Order of two Bloch levels at Γ in a simple cubic lattice with space group Pn3̄m

A particle in the infinite continuum has H = −∇² + V, with

V = 0.5 C₁ + 0.6 C₂
C₁ = cos(x + y) − cos(x − y) + cyclic
C₂ = cos 3x cos y cos z + cyclic

Lengths are in units of a/2π and energies of (2πħ/a)²/2m, for a cube of side a. Reciprocal vectors G = (h, j, l) have integer entries, and |G|² = h² + j² + l².

At Bloch vector k = (0, 0, 0), sector A is even under (x, y, z) → (−z + π, y, −x + π) and (y, x, z), and odd under (−x, y + π, z + π). Sector B is even under (x + π, −y, z + π) and (z, y, x), and odd under (−x, y + π, z + π). Bound their lowest levels, E_A and E_B, and Δ = E_B − E_A. “+ cyclic” adds the two images, under x → y → z → x, of all the terms before it in its sum.

Bounds are rounded outwards (lower ones down, upper ones up), and each term in a sum's upper bound is rounded up. Percentages, and bounds on Δ for this V, come from the printed numbers.

Term by term V ≥ −(0.5×6 + 0.6×3) = −4.8, and subdividing the cell proves V ≥ v = −3.01.

Sector A has symmetrized waves of kinetic energy 1, 3, 5, …, of which six are needed.

function | kinetic energy t | mean square
f₁ = sin x + sin y + sin z | 1 | 3/2
f₂ = sin x sin y sin z | 3 | 1/8
f₃ = cos 2x sin y + cos 2x sin z + cyclic | 5 | 3/2
f₄ = sin 2x cos y cos z + cyclic | 6 | 3/8
f₅ = cos 3x sin 2y cos z + cos 3x cos y sin 2z + cyclic | 14 | 3/4
f₆ = sin 4x cos y cos z + cyclic | 18 | 3/8

C₁f₁ = −2 f₁ − 6 f₂ + f₃
C₂f₁ = −(1/2) f₄ + (1/2) f₅ + (1/2) f₆
Vf₁ = −f₁ − 3 f₂ + 0.5 f₃ − 0.3 f₄ + 0.3 f₅ + 0.3 f₆

So f₁ has energy θ = 1 − 1 = 0, and squared couplings (after normalization) w₂ = 3²/12 = 0.75, w₃ = 0.5² = 0.25, w₄ = 0.3²/4 = 0.0225, w₅ = 0.3²/2 = 0.045 and w₆ = 0.3²/4 = 0.0225. Orthogonal to f₁, H ≥ t + v ≥ 3 − 3.01 = −0.01. By the Schur complement, any E below −0.01 with Σ w/(t + v − E) ≤ θ − E is a lower bound. At E = −0.93 the sum is 0.75/0.92 + 0.25/2.92 + 0.0225/3.92 + 0.045/11.92 + 0.0225/15.92 ≤ 0.816 + 0.086 + 0.006 + 0.004 + 0.002 = 0.914, and θ − E = 0.93, so E_A ≥ −0.93. Temple's inequality gives nothing from f₁, since −0.01, the bound on the sector's second level, doesn't exceed θ. V averages 0 in f₂, so f₁ + u f₂ has energy (−0.5 u + 0.25 u²)/(1 + (1/12) u²), and u = 0.93 gives E_A ≤ −0.23.

Sector B starts at t = 1, 2, 3, …, of which seven are needed.

function | t | mean square
g₁ = cos y | 1 | 1/2
g₂ = sin x cos y sin z | 3 | 1/8
g₃ = sin x sin 2y + sin 2y sin z | 5 | 1/2
g₄ = cos x cos 2y cos z | 6 | 1/8
g₅ = cos 3x cos z + cos x cos 3z | 10 | 1/2
g₆ = cos 3x cos 2y cos z + cos x cos 2y cos 3z | 14 | 1/4
g₇ = cos x cos 4y cos z | 18 | 1/8

C₁g₁ = −2 g₂ − g₃
C₂g₁ = (1/2) g₄ + (1/2) g₅ + (1/2) g₆ + (1/2) g₇
Vg₁ = −g₂ − 0.5 g₃ + 0.3 g₄ + 0.3 g₅ + 0.3 g₆ + 0.3 g₇

Here θ = 1, and w₂ = 1²/4 = 0.25, w₃ = 0.5² = 0.25, w₄ = 0.3²/4 = 0.0225, w₅ = 0.3² = 0.09, w₆ = 0.3²/2 = 0.045 and w₇ = 0.3²/4 = 0.0225. E must stay below 2 − 3.01 = −1.01. At E = −1.02 the sum is 0.25/1.01 + 0.25/3.01 + 0.0225/4.01 + 0.09/8.01 + 0.045/12.01 + 0.0225/16.01 ≤ 0.248 + 0.084 + 0.006 + 0.012 + 0.004 + 0.002 = 0.356, and θ − E = 2.02, so E_B ≥ −1.02. Temple fails, as −1.01 ≤ θ. V averages 0 in g₂, so g₁ + u g₂ has energy (1 − 0.5 u + 0.75 u²)/(1 + 0.25 u²), and u = 0.47 gives E_B ≤ 0.89.

So far −0.79 ≤ Δ ≤ 1.82, which leaves the order open. Now let P project on a sector's n functions of least kinetic energy, listed above or not. Ritz's upper bound ignores the rest. Schur's lower bound keeps the couplings to them, but lowers V to −3.01 among them. Aronszajn's lowers W = V + 3.01 ≥ 0 to WP(PWP)⁻¹PW, and also bounds the second level, which Temple's inequality needs.

sector | n | Ritz (upper) | Schur | Aronszajn | Temple | (upper − best lower)/splitting | time
A | 1 | 0.00 | −0.93 | −0.73 | −1.25 | 66% | 4 ms
A | 3 | −0.344 | −0.364 | −0.363 | −0.388 | 1.7% | 5 ms
A | 7 | −0.3538 | −0.3595 | −0.3595 | −0.3753 | 0.51% | 5 ms
A | 16 | −0.35859 | −0.35873 | −0.35873 | −0.35950 | 0.013% | 5 ms
A | 36 | −0.35871159 | −0.35871183 | −0.35871183 | −0.35871478 | 2.2×10⁻⁵% | 8 ms
B | 1 | 1.00 | −1.02 | −1.02 | no bound | 182% | 4 ms
B | 3 | 0.89 | 0.56 | 0.61 | 0.14 | 25% | 4 ms
B | 7 | 0.773 | 0.744 | 0.745 | 0.595 | 2.5% | 4 ms
B | 17 | 0.7567 | 0.7512 | 0.7513 | 0.7009 | 0.49% | 6 ms
B | 40 | 0.752405 | 0.752356 | 0.752356 | 0.751335 | 0.0044% | 10 ms
B | 88 | 0.75236133 | 0.75236101 | 0.75236102 | 0.75234945 | 2.8×10⁻⁵% | 23 ms

Hence 1.11107261 ≤ Δ ≤ 1.11107316, and A is lower. Among all the levels at this k (uncertified), E_A is band 2 and E_B is shared by bands 3 to 5.

First-order perturbation theory gives Δ = 1. Second order gives 0 − 0.75/2 − 0.25/4 − 0.0225/5 − 0.045/13 − 0.0225/17 ≈ −0.447 for A, which is provably too low, by about 7.9% of |Δ|. For B it gives 1 − 0.25/2 − 0.25/4 − 0.0225/5 − 0.09/9 − 0.045/13 − 0.0225/17 ≈ 0.793, which is provably too high, by about 3.7% of |Δ|.

With λV in place of V, the two unrounded second-order sums predict Δ ≈ λ + 0.24 λ².

λ | predicted | certified Δ
−1 | −0.760 | [−0.659, −0.658]
0.25 | 0.265 | [0.262, 0.263]
0.5 | 0.560 | [0.543, 0.544]
1 | 1.24 | [1.11, 1.12]
2 | 2.96 | [2.07, 2.08]
4 | 7.84 | [3.27, 3.28]